Young-diagram inequalities for the SU(3) isosceles triangular tube

For each n ∈ ℤ, the sites aₙ, bₙ and cₙ have three states (colours), P swaps two sites, and

H = Σₙ [4 [P(aₙ, aₙ₊₁) + P(bₙ, bₙ₊₁) + P(cₙ, cₙ₊₁)] + 8 [P(aₙ, bₙ) + P(bₙ, cₙ)] + 3 P(aₙ, cₙ)].

Bound the ground-state energy per cell, e, in exact rationals.

Bounds and percentage ranges are rounded outwards (lower ends down, upper ends up). The gap and percentages come from the printed bounds.

Averaged over n, let x = ⟨P(aₙ, aₙ₊₁) + P(cₙ, cₙ₊₁)⟩/2, y = ⟨P(bₙ, bₙ₊₁)⟩, z = ⟨P(aₙ, bₙ) + P(bₙ, cₙ)⟩/2 and u = ⟨P(aₙ, cₙ)⟩, so that e = 8x + 4y + 16z + 3u. A block here is two groups of sites, with one coupling inside each and one between them. The sum P(A) of all swaps in a group equals Σ(column − row) over the boxes of its Young diagram, which has at most three rows and is written by row lengths. The swaps across are P(A; B) = P(A ∪ B) − P(A) − P(B), and α⊗β → γ gives the diagrams of A, B and A ∪ B. A block's lowest level, averaged over its images under the lattice's symmetries, is a linear inequality on the means, and a linear program combines these.

Single bonds give x ≥ −1, y ≥ −1, z ≥ −1 and u ≥ −1, so e ≥ −8 − 4 − 16 − 3 = −31. Such blocks of three gain nothing in x, y, z and u alone.

Blocks of up to four sites:
- P(a₁, b₂; b₁, a₂) is least for [11]⊗[2] → [211], at −2 + 1 − 1 = −2, tied with [2]⊗[11] → [211] and [2]⊗[2] → [22], so x + y + 2z ≥ −2 (the last optimum had −4).
- P(a₁, c₂; c₁, a₂) is least for [11]⊗[2] → [211], at −2 + 1 − 1 = −2, tied with [2]⊗[11] → [211] and [2]⊗[2] → [22], so x + u ≥ −1 (was −2).
- 2P(a₁, c₁; b₁) − P(a₁, c₁) is least for [11]⊗[1] → [111], at 2(−3 + 1) − (−1) = −3, tied with [2]⊗[1] → [21], so 4z − u ≥ −3.
Then e = 4(x + y + 2z) + 4(x + u) + 4z + (4z − u) ≥ −8 − 4 − 4 − 3 = −19. An optimal point is x = 0, y = 0, z = −1, u = −1. Such blocks of five or six gain nothing in x, y, z and u alone.

All two-group blocks of up to six among seven consecutive sites (ordered a₁, b₁, c₁, a₂, …), with 10 unknowns, stay at −19.

From above, take products of antisymmetrized blocks. A swap is −1 inside one, and between blocks its mean is the chance of equal colours. Periods of 1, 2, 3 and 4 cells were searched.
- Single sites, repeated every two cells: give colour 1 to a₁, c₂, colour 2 to b₁, a₂ and colour 3 to c₁, b₂. Then x = 0, y = 0, z = 0 and u = 0, so e ≤ 0.
- Pairs, repeated every two cells: antisymmetrize b₁c₁ in colours {1, 2} and b₂c₂ in colours {2, 3}; give colour 1 to a₂ and colour 3 to a₁. Then x = (2×0 + 2×1/4)/4 = 1/8, y = 1/4, z = (2×0 − 2×1)/4 = −1/2 and u = 0, so e ≤ −6.
- Up to three sites, repeated every cell: antisymmetrize a₁b₁c₁ in a singlet. Then x = 1/3, y = 1/3, z = −1 and u = −1, so e ≤ −15.

Numerically, weighted clusters of 9 sites certify e ≥ −16.827 (4 s for the best cluster tried), and a matrix-product state of bond dimension 32 certifies e ≤ −16.693 (5 s). The gap between the rational bounds −19 and −15 is 4.00, about 15% of the best upper bound's depth below the infinite-temperature energy of 31/3. By the numerical bounds, the rational lower bound's own error is 54 to 58% of that gap.

The matrix-product state has x = 0.0213, y = 0.1648, z = −0.9337 and u = −0.8612 (uncertified). Its excess over −19 is the sum of each inequality's slack times its multiplier:

inequality | slack | multiplier | product
x + y + 2z ≥ −2 | 0.3187 | 4 | 1.2748
x + u ≥ −1 | 0.1601 | 4 | 0.6404
z ≥ −1 | 0.0663 | 4 | 0.2652
4z − u ≥ −3 | 0.1264 | 1 | 0.1264

These products, from the rounded means, add up to 2.3068.

With coupling J on the u bonds, e = 8x + 4y + 16z + Ju. Other blocks then matter too:
- P(a₁, b₂, a₃; a₂) is least for [21]⊗[1] → [211], at −2 − 0 = −2, so 2x + z ≥ −2.
- P(a₁, b₂, c₂, a₃; a₂) is least for [22]⊗[1] → [221], at −2 − 0 = −2, tied with [31]⊗[1] → [311], so 2x + z + u ≥ −2.

J | optimal x, y, z, u | e ≥
0 to 1/2 | −5/8, 1/8, −3/4, 0 | −33/2
1/2 to 32 | 0, 0, −1, −1 | −16 − J